A two-dimensional donor with Rashba and Dresselhaus couplings, in an in-plane Zeeman field

In effective atomic units, H = ½p² + 1.25σ_xp_y − 0.75σ_yp_x − ½σ_x − 1/r, with Pauli matrices σ. The Rashba and Dresselhaus constants are 1 and 0.25, with x along [110]. Enclose E, the lowest level with odd parity under x → −x combined with σ_x, in the 2D continuum.

Bounds are rounded outwards (lower ones down, upper ones up). Gaps and percentages come from the printed numbers.

Without the attraction, H₀ has the lowest band ½p² − √((1.25p_y − 0.5)² + (0.75p_x)²). At its minimum the spin lies along the field, and the energy is E₀ = −1.25²/2 − 0.5 = −41/32. Below, a label (m, spin) stands for its normalized projection on the mirror sector, so that m = 0 with ↑ has the spinor (|↑⟩ − |↓⟩)/√2.

Absorbing the coupling into a matrix gauge field costs at most (0.5625 + 1.5625)/2, so the diamagnetic inequality gives E ≥ −2 − 1.0625 − 0.5 = −3.5625. Giving 0.305p² to the attraction puts its lowest level in this sector, n = 1/2, at −2/0.61. Then the band of H₀ − 0.305p² starts at −1.25²/0.78 − 0.5 = −781/312. Together, E ≥ −5.782. From above, the trial function e^(−λr) with n, m, spin = 1/2, 0, ↑ has ⟨H⟩ = 0.5λ² − 2λ + 0.5, and λ = 2 gives E ≤ −1.5.

To prove E ≥ ε, show that H − ε has no negative eigenvalue. For a share t of the kinetic energy, write H − ε = [t(p² + λ²)/2 − 1/r] + W. The bracket is diagonal in the Sturmians, which are Coulomb functions with the common exponent λ and ⟨1/r⟩ = 1. Its entries are tλn − 1, with n = radial nodes + |m| + ½, so only the first few are negative. If W ≥ 0, then W ≥ WP(PWP)⁻¹PW for any projector P (Aronszajn), and with P on a few Sturmians that leaves a finite matrix. For one function φ, with w = ⟨s, Wφ⟩ on each Sturmian s, the determinant changes sign, so that one negative eigenvalue is lifted, if ⟨φ, Wφ⟩ + Σw²/(tλn − 1) < 0. Sturmians left out of a table have w = 0.

Take t = 0.45, λ = 2.5 and ε = −3.47. Then the band of H₀ − 0.225p² starts at −1.25²/1.1 − 0.5 = −169/88. That is at least ε + tλ²/2 = −2.06375, so W ≥ 0. For the single Sturmian φ with n, m, spin = 1/2, 0, ↑,
  Wφ = [0.6875/r + 0.345 + 1.25σ_xp_y − 0.75σ_yp_x − ½σ_x]φ.
The table has each operator's element between s and φ at λ = 1. By scaling, w is their sum with the weights 0.345/2.5 = 0.138, 1.25, −0.75 and −0.5/2.5 = −0.2, plus 0.6875 for s = φ.
s (n, m, spin) | overlap | σ_xp_y | σ_yp_x | σ_x | w | tλn − 1 | w²/(tλn − 1)
1/2, 0, ↑ | 1/2 | 0 | 0 | −1/2 | 0.8565 | −0.4375 | −1.677
3/2, 0, ↑ | −1/2 | 0 | 0 | 1/2 | −0.1690 | 0.6875 | 0.04154
3/2, 1, ↑ | 0 | −√2/4 | −√2/4 | 0 | −0.1768 | 0.6875 | 0.04547
3/2, 1, ↓ | 0 | √2/4 | −√2/4 | 0 | 0.7071 | 0.6875 | 0.7273
The last column and ⟨φ, Wφ⟩ = 0.8565 add up to −0.0062 < 0. That lifts the bracket's only negative entry, so E ≥ −3.47.

A mixture φ = Σ c·s does better, at t = 0.32, λ = 2.5 and ε = −2.73. Then the band of H₀ − 0.16p² starts at −1.25²/1.36 − 0.5 = −897/544. That covers ε + tλ²/2 = −1.73. With ⟨X⟩ for ⟨s, Xφ⟩ at λ = 2.5,
  w = ⟨s, Wφ⟩ = 1.7·n·c − 0.395⟨1⟩ + 1.25⟨σ_xp_y⟩ − 0.75⟨σ_yp_x⟩ − 0.5⟨σ_x⟩.
s (n, m, spin) | c | ⟨1⟩ | ⟨σ_xp_y⟩ | ⟨σ_yp_x⟩ | ⟨σ_x⟩ | w | tλn − 1 | w²/(tλn − 1)
1/2, 0, ↑ | 20 | 4.0000 | −2.1213 | 1.4142 | −4.0000 | 13.708 | −0.6 | −313.18
3/2, 0, ↑ | 0 | −4.0000 | 0 | 0 | 4.0000 | −0.42000 | 0.2 | 0.882
3/2, 1, ↑ | 1 | 0.600000 | −7.07107 | −7.07107 | −3.00000 | 0.27747 | 0.2 | 0.385
3/2, 1, ↓ | −5 | −3.0000 | 7.0711 | −7.0711 | 0.60000 | 2.2772 | 0.2 | 25.928
5/2, 0, ↑ | 0 | 0 | 2.1213 | −1.4142 | 0 | 3.7123 | 1 | 13.781
5/2, 1, ↑ | 0 | −0.346410 | 0 | 0 | 1.73205 | −0.72919 | 1 | 0.532
5/2, 1, ↓ | 0 | 1.73205 | 0 | 0 | −0.346410 | −0.51095 | 1 | 0.261
5/2, 2, ↑ | 0 | 0 | −4.3301 | −4.3301 | 0 | −2.1651 | 1 | 4.6877
5/2, 2, ↓ | 0 | 0 | 0.86603 | −0.86603 | 0 | 1.7321 | 1 | 3.0002
Here Σ cw = 263.1 and the last column sums to −263.7. Their total is negative, so E ≥ −2.73.

Now P takes all Sturmians with n ≤ N. The upper bound is Rayleigh–Ritz's in the same shells, with its own λ, and both are checked in interval arithmetic.
N | functions | λ | t | lower | upper | gap/binding | seconds, given λ
1/2 | 1 | 2.5 | 0.45 | −3.46 | −1.5 | 1.6 | 0.009
3/2 | 4 | 2.3 | 0.35 | −2.68 | −2.462 | 0.18 | 0.009
5/2 | 9 | 2.3 | 0.33 | −2.543 | −2.5168 | 0.021 | 0.009
9/2 | 25 | 2.3 | 0.32 | −2.52660 | −2.526368 | 1.9e-4 | 0.01
13/2 | 49 | 2.3 | 0.32 | −2.52646904 | −2.5264669 | 1.7e-6 | 0.01
19/2 | 100 | 2.3 | 0.32 | −2.5264680379 | −2.5264680356 | 1.8e-9 | 0.02
The binding energy obeys 1.2452180356 ≤ E₀ − E ≤ 1.2452180379, and relative gaps use its lower end. The earlier lower bounds fall short of the best upper one by 83% (diamagnetic inequality), 261% (shared kinetic energy), 76% (one-function projection) and 16% (mixture).

Perturbation theory from −2 adds 0.5 at first order, and −1.0625 (|m| = 1) at second order. Its total, −2.5625, is below the best lower bound by 2.9% of the binding energy.

Keeping only the lowest angular momenta, at N = 9/2 and the same λ, with t searched afresh:
max abs(m) | its weight in ψ at N = 19/2 (uncertified) | lower | upper
0 | 0.7567 | −3.42 | −1.4
1 | 0.2352 | −2.585 | −2.503
2 | 0.0065 | −2.5332 | −2.5218
3 | 0.0015 | −2.52675 | −2.52627

The best Ritz function's moments (uncertified), with the first trial's in brackets, are ⟨1/r⟩ ≈ 4.03 (4.00), ⟨r⟩ ≈ 0.495 (0.500), ⟨σ_xp_y⟩ ≈ −1.07 (0), ⟨σ_yp_x⟩ ≈ 0.665 (0) and ⟨σ_x⟩ ≈ −0.812 (−1.00).

Varying the Zeeman field:
Zeeman field | E₀ | binding at least | at most
0 | −0.78125 | 2.1817 | 2.1819
0.25 | −33/32 | 1.7074 | 1.7077
0.5 | −41/32 | 1.2452 | 1.2453
1 | −57/32 | 0.4586 | 0.4588
2 | −89/32 | 0.2637 | 0.2638

The sector's lowest level of H + gσ_x is concave in g, and its slope is the mean ⟨σ_x⟩. So the chords between lower bounds at ±g and E ≤ −2.5264680356 enclose that mean.
g | lower at g | lower at −g | mean ≥ | ≤
0.1 | −2.6093990668 | −2.4474467510 | −0.830 | −0.790
0.01 | −2.5346078752 | −2.5183667192 | −0.8140 | −0.8101
0.002 | −2.5280929676 | −2.5248446487 | −0.81247 | −0.81169